Lower bounds from spin-reflection positivity for a C₁₂H₁₂ non-Kekulé diradical with one square in the Hubbard model

The molecule is C₁₂H₁₂, with the SMILES [CH2]C=C1C(=C)C(=C([CH2])C=C)C1=C. Its 12 carbons, numbered in that order, have one π orbital each, and the 12 bonds are 1–2–3–4–5, 6–7–8, 9–10, 11–12, 3–11, 4–6, 6–11 and 7–9. The Hamiltonian is H = −t Σ hᵢⱼ + U Σ nᵢ↑nᵢ↓, where hᵢⱼ = Σσ (c†ᵢσ cⱼσ + h.c.) hops along a bond. Here t = 1 and U = 3, so energies are in units of t.

E(M) is the lowest energy of this finite lattice model with 12 π electrons and Sᶻ = M, that is, with total spin at least M. We certify these energies and the spin gap.

Bounds are rounded outwards (lower ones down, upper ones up), unless marked ≈. Differences and percentages come from the printed numbers, and errors marked < are rounded up.

Atoms 1, 3, 5, 6, 8, 9 and 12 form one sublattice, against five in the other, and we start from half the difference, M = 1. Exchange particles and holes for the down spins, with a sign on one sublattice. A state becomes a 792×792 matrix W, indexed by the occupations a of seven up electrons and b of seven down holes. H acts as L(W) = TW + WT + D∘W, where T is the spinless hopping, ∘ multiplies entries, and D(a, b) = 21 − 3a·b. The cross term is minus a Gram matrix.

Replacing a Hermitian W by |W| can't raise that term and changes no other, so some lowest state has W₀ ⪰ 0 (Lieb). If W ≻ 0 and L(W) ⪰ eW, then E(1) tr(W₀W) = tr(W₀L(W)) ≥ e tr(W₀W). This matrix form of Barta's bound needs only 792×792 factorizations for 627,264 amplitudes. The Hückel levels are ±2.481, ±1.732, ±1.170, ±1, ±0.689 and 0 (twice). W = 1 has L(W) = 2T, so the lowest seven give e ≈ 2×(−7.072) = −14.144. The best determinant found gives −6.77092 and a converged Lanczos vector −7.81641. Errors below are measured from the latter, as shares of the correlation energy between the two, 1.04549.

The matrix exp(−βT) is a projected spin-density-wave state, and multiplying its entries by exp(−gD), a Gutzwiller factor, keeps it positive. With tr W² = 1 and δ = 10⁻⁷ added to the diagonal, the largest e and the Rayleigh quotient bracket E(1) (a dash is below −100):

β | g = 0 | g = 0.05 | g = 0.1 | g = 0.2 | g = 0.3
0.3 | [−9.9, −5.3] | [−10.3, −4.9] | [−10.7, −4.4] | [−11.4, −3.5] | [−12.0, −2.7]
0.5 | [−12.5, −6.5] | [−9.0, −6.3] | [−9.4, −6.0] | [−10.3, −5.1] | [−11.0, −4.1]
0.7 | [−45, −6.84] | [−13.5, −6.93] | [−8.62, −6.81] | [−9.5, −6.1] | [−10.3, −5.1]
1.5 | [–, −6.3] | [−50, −6.97] | [−21, −7.37] | [−9.1, −7.46] | [−9.4, −6.83]
3 | [–, −5.8] | [−68, −6.6] | [−32, −7.17] | [−16.5, −7.58] | [−13.5, −7.19]
10 | [–, −5.6] | [–, −6.4] | [–, −7.04] | [–, −7.52] | [–, −7.18]

The best lower bound here, at β = 0.7 and g = 0.1, errs by 77%, and the best upper bound, at β = 3 and g = 0.2, by 23%. The latter state's own lower bound is worse than that of W = 1. Lanczos vectors grown from W = 1 needn't be positive, so δ is tuned for their lower bounds.

steps | least eigenvalue of W | δ | E(1) ≥ | error | E(1) ≤ | error
4 | −0.03 | 0.1 | −10.56 | 262% | −6.343 | 141%
8 | −0.01 | 0.1 | −9.32 | 144% | −7.472 | 33%
12 | −0.02 | 0.3 | −11.51 | 353% | −7.762 | 5.2%
16 | −0.004 | 0.03 | −11.29 | 332% | −7.8104 | 0.57%
24 | −7×10⁻⁵ | 0.003 | −9.49 | 160% | −7.81636 | 0.0048%
32 | −4×10⁻⁶ | 10⁻⁴ | −8.08 | 25% | −7.81641 | <0.0010%

After 97 Lanczos steps, W's eigenvalues begin 0.805, 0.268, 0.211, 0.209 and 0.200, and one of the 792 is below 10⁻⁷. With δ = 10⁻⁹ it proves −7.81642 ≤ E(1) ≤ −7.81641, in 9.0 s. Other sectors go the same way.

M | size of W | free electrons | E(M) ≥ | E(M) ≤ | E(M) − E(M − 1)
0 | 924 | −14.144 | −7.8165 | −7.8164 | –
1 | 792 | −14.144 | −7.8165 | −7.8164 | [−0.0001, 0.0001]
2 | 495 | −12.766 | −7.1019 | −7.1018 | [0.7145, 0.7147]
3 | 220 | −10.766 | −6.0055 | −6.0054 | [1.0963, 1.0965]
4 | 66 | −8.426 | −4.7571 | −4.7570 | [1.2483, 1.2485]
5 | 12 | −4.962 | −2.8373 | −2.8372 | [1.9197, 1.9199]
6 | 1 | 0.000 | 0.0000 | 0.0000 | [2.8372, 2.8373]

So E(1) belongs to a triplet, no state lies more than 0.0001 below it, and the lowest state of higher spin is 0.7145 to 0.7147 above it, against 1.378 for free electrons.